Weighted clusters for the Kitaev–Heisenberg model on the honeycomb lattice, J = 1

Spins 1/2 with Pauli matrices σ = (X, Y, Z) sit on the infinite honeycomb lattice. Its 2D cell has two sites (A1, A2), and A2(−1,0) is A2 shifted by (−1,0) cells. Each cell's three bonds are equivalent, with K = 1: x-bond A1–A2; y-bond A1–A2(−1,0); z-bond A1–A2(0,−1).
H = Σ K σᵞᵢσᵞⱼ + J Σ σᵢ·σⱼ counts each bond once, with J = 1. Here γ is the bond's own axis. Bound the ground-state energy per site, e.

Bounds are rounded outwards (lower ones down, upper ones up). Unless stated otherwise, gaps and percentages come from the printed numbers.

Let k be the mean of ⟨σᵞσᵞ⟩ over the bonds and c that of ⟨σ·σ⟩ over the bonds. Then e = 1.5 k + 1.5 c. A symmetry that permutes the bonds' axes permutes X, Y and Z with them, by a rotation that includes time reversal if the permutation is odd. One bond is diagonal in Bell states, with levels −4, 0, 2, 2. Term by term, e ≥ −(3/2) × 4 = −6.0000.

Any state bounds e from above. These repeat a unit along the given cell vectors, perhaps with commuting or disjoint gates on top, so that interval arithmetic can evaluate them on the infinite lattice.
optimized unit | repeated by | e ≤
two unentangled spins | (1,0) (0,1) | −2 + 10⁻⁶
two spins with 3 commuting gates exp(−iθSᶻSᶻ), one a bond, in local axes | (1,0) (0,1) | −2.7732
one 16-site cluster | (3,−2) (1,2) | −2.7313
one 16-site cluster joined by four 4-site gates | (3,−2) (1,2) | −2.8747

For Anderson's cluster bound, spread one cell's total couplings, 3 for k and 3 for c, over the matching terms in a cluster, to make an operator W. Averaged over its symmetry copies, ⟨W⟩ = 2e in the ground state, so e ≥ λ/2 for its lowest eigenvalue λ. The weights can be tuned, and other terms added with weights that cancel over equivalent places, since neither changes that average. These are six of 29 clusters tried with tuned weights, each the best trade-off of bound and simplicity in its size range, except II, picked as a weaker contrast:
I, A1 with its three neighbours: A1, A2, A2(−1,0), A2(0,−1)
II, a hexagon: A1, A2, A1(1,0), A2(1,−1), A1(1,−1), A2(0,−1)
III, A1 with two of its three neighbours and four further sites: A1, A2(−1,0), A2(0,−1), A1(1,−1), A1(−1,1), A1(−1,0), A1(0,−1)
IV, a hexagon with three of its six neighbours: A1, A2, A1(1,0), A2(1,−1), A1(1,−1), A2(0,−1), A1(0,1), A1(0,−1), A1(2,−1)
V, A1 with its three neighbours and six further sites: A1, A2, A2(−1,0), A2(0,−1), A1(1,0), A1(−1,0), A1(0,1), A1(0,−1), A1(1,−1), A1(−1,1)
VI, A1 with its three neighbours and eight further sites: A1, A2, A2(−1,0), A2(0,−1), A1(1,−1), A1(−1,1), A1(−1,0), A1(0,−1), A1(1,0), A1(0,1), A2(1,−1), A2(−1,1)

The table has certified lower bounds on e, with the number of free weights in brackets. The gap is from a row's best bound to the best trial state's energy, relative to that energy's magnitude, 2.8747.
cluster | sites | bonds | equal weights | tuned weights | added pair terms | added four-site terms | gap | seconds
I | 4 | 3 | −3.3453 | none free | none free | none free | 16% | <0.1
II | 6 | 6 | −3.7387 | none free | none free | none free | 30% | <0.1
III | 7 | 6 | −3.2856 | −3.2525 (4) | −3.1145 (22) | −3.1077 (97) | 8.1% | 1
IV | 9 | 9 | −3.2196 | −3.1943 (2) | −3.0835 (9) | −3.0784 (44) | 7.1% | 2
V | 10 | 9 | −3.2428 | −3.1119 (2) | −3.0462 (13) | not run | 6.0% | 0.7
VI | 12 | 13 | −3.2998 | −3.1031 (12) | −3.0443 (92) | not run | 5.9% | 46
On VI, tuned weights close 46% of the gap from −3.2998 and added pair terms 14%. The 4 sites of I beat the 6 of II by 0.3934.

Number the sites of VI from 1 to 12. Each row's terms share its weight evenly.
for | terms | equal weight | mean in a ground state of that W | tuned weight
k | 1–2 | 3/13 | −0.551 | 0.55
k | 1–3, 1–4 | 6/13 | −0.410 | 1.06
k | 2–9, 2–10 | 6/13 | −0.499 | 0.45
k | 3–6, 4–5 | 6/13 | −0.454 | 0.42
k | 3–7, 4–8 | 6/13 | −0.729 | 0.32
k | 5–11, 6–12 | 6/13 | −0.674 | 0.09
k | 9–11, 10–12 | 6/13 | −0.610 | 0.11
c | 1–2 | 3/13 | −1.461 | 0.57
c | 1–3, 1–4 | 6/13 | −1.282 | 1.12
c | 2–9, 2–10 | 6/13 | −1.532 | 0.43
c | 3–6, 4–5 | 6/13 | −1.388 | 0.41
c | 3–7, 4–8 | 6/13 | −1.984 | 0.41
c | 5–11, 6–12 | 6/13 | −1.904 | 0.03
c | 9–11, 10–12 | 6/13 | −1.828 | 0.03
Equal weights let c be −1.984 on 3–7 but −1.282 on the equivalent 1–3. Tuning gives these two terms the weights 0.21 and 0.56, and both means become −1.540 in a mixture of the tuned W's lowest states. With these rounded weights, interval Cholesky factorization proves W ≥ −6.2067, so e ≥ −3.1034. The table's −3.1031 comes from a separate certificate, with the weights tuned to seven decimals.

That optimum still tells apart operators that the lattice makes equivalent. Added terms equalize the sets (a), (b) and (c) in turn, each the best of up to four tried, using 32 of the 80 further free weights.
set | added terms | mean just before its turn | weight
(a) | X₂X₇, X₂X₈ | −0.272 | 0.047
(a) | Y₃Y₅, Z₄Z₆ | −0.263 | 0.016
(a) | Y₃Y₉, Z₄Z₁₀ | −0.267 | −0.043
(a) | X₇X₁₂, X₈X₁₁ | −0.435 | −0.008
(a) | Y₉Y₁₂, Z₁₀Z₁₁ | −0.393 | −0.012
(b) | Y₁Y₅, Z₁Z₆ | 0.264 | −0.178
(b) | Y₁Y₆, Z₁Z₅ | 0.248 | −0.134
(b) | X₁X₇, X₁X₈ | 0.270 | −0.124
(b) | Y₁Y₇, Z₁Z₈ | 0.262 | −0.086
(b) | X₁X₉, X₁X₁₀ | 0.259 | −0.04
(b) | Y₁Y₉, Z₁Z₁₀ | 0.264 | −0.201
(b) | X₂X₃, X₂X₄ | 0.269 | −0.014
(b) | Y₂Y₃, Z₂Z₄ | 0.269 | −0.117
(b) | Y₂Y₁₁, Z₂Z₁₂ | 0.263 | −0.018
(b) | Y₂Y₁₂, Z₂Z₁₁ | 0.234 | −0.128
(b) | Y₃Y₄, Z₃Z₄ | 0.267 | −0.007
(b) | X₃X₁₂, X₄X₁₁ | 0.237 | −0.108
(b) | Y₄Y₁₁, Z₃Z₁₂ | 0.259 | 0.005
(b) | X₆X₇, X₅X₈ | 0.339 | 0.386
(b) | Y₅Y₈, Z₆Z₇ | 0.339 | 0.381
(b) | X₅X₉, X₆X₁₀ | 0.276 | −0.013
(b) | Y₆Y₁₀, Z₅Z₉ | 0.265 | −0.007
(b) | Y₇Y₈, Z₇Z₈ | 0.253 | −0.021
(b) | Y₉Y₁₀, Z₉Z₁₀ | 0.326 | 0.424
(c) | X₁X₅, X₁X₆ | 0.227 | −0.198
(c) | Y₁Y₈, Z₁Z₇ | 0.224 | −0.172
(c) | Y₁Y₁₀, Z₁Z₉ | 0.229 | −0.156
(c) | Y₂Y₄, Z₂Z₃ | 0.234 | −0.179
(c) | X₂X₁₁, X₂X₁₂ | 0.230 | 0.078
(c) | X₃X₄ | 0.233 | −0.064
(c) | Y₃Y₁₂, Z₄Z₁₁ | 0.235 | 0.094
(c) | Y₆Y₇, Z₅Z₈ | 0.380 | 0.338
(c) | Y₅Y₉, Z₆Z₁₀ | 0.303 | 0.065
(c) | X₇X₈ | 0.284 | 0.024
(c) | X₉X₁₀ | 0.357 | 0.17
The 14 earlier weights are now 0.762, 1.197, 0.365, 0.342, 0.308, 0.012, 0.014, 0.511, 1.026, 0.537, 0.454, 0.471, 0.001, 0. With this rounding, W ≥ −6.0958, so e ≥ −3.0479, a gain of 0.0555. With unrounded weights, the three steps bring 22%, 31% and 47% of the gain. The table's −3.0443 comes from a separate certificate, with all 92 free weights tuned to seven decimals.

The best lower bound is the table's entry for VI with added pair terms, whose certificate isn't printed. So −3.0443 ≤ e ≤ −2.8747, which is 0.8747 to 1.0443 below the unentangled state's −2. Diagonalizing 16 sites with periods (3,−2) (1,2) gives an uncertified −3.0158.
uncertified mean | optimum of cluster VI | best trial state | difference × coefficient in e
k | −0.5140 | −0.4842 | 0.0447
c | −1.5154 | −1.4323 | 0.1247
The last column adds up to 0.1694, which differs from cluster VI's gap of 0.1696 owing to rounding.

Retuning cluster V, without added terms, at other values of J gives these bounds, beside its uncertified means:
J | e ≥ | k | c
0.25 | −1.3838 | −0.54 | −1.52
0.5 | −1.9571 | −0.54 | −1.53
0.75 | −2.5337 | −0.53 | −1.54
1.25 | −3.6909 | −0.53 | −1.54
1.5 | −4.2704 | −0.53 | −1.55
2 | −5.4302 | −0.53 | −1.55
Used as a trial state at another J, the original ground state has energy e + (1.5 c)(J − 1), which can't be below that row's bound. Since e ≤ −2.8747, J = 2 gives c ≥ (−5.4302 + 2.8747)/1.5 ≥ −1.704 and J = 0.25 gives c ≤ (−1.3838 + 2.8747)/(−1.125) ≤ −1.325.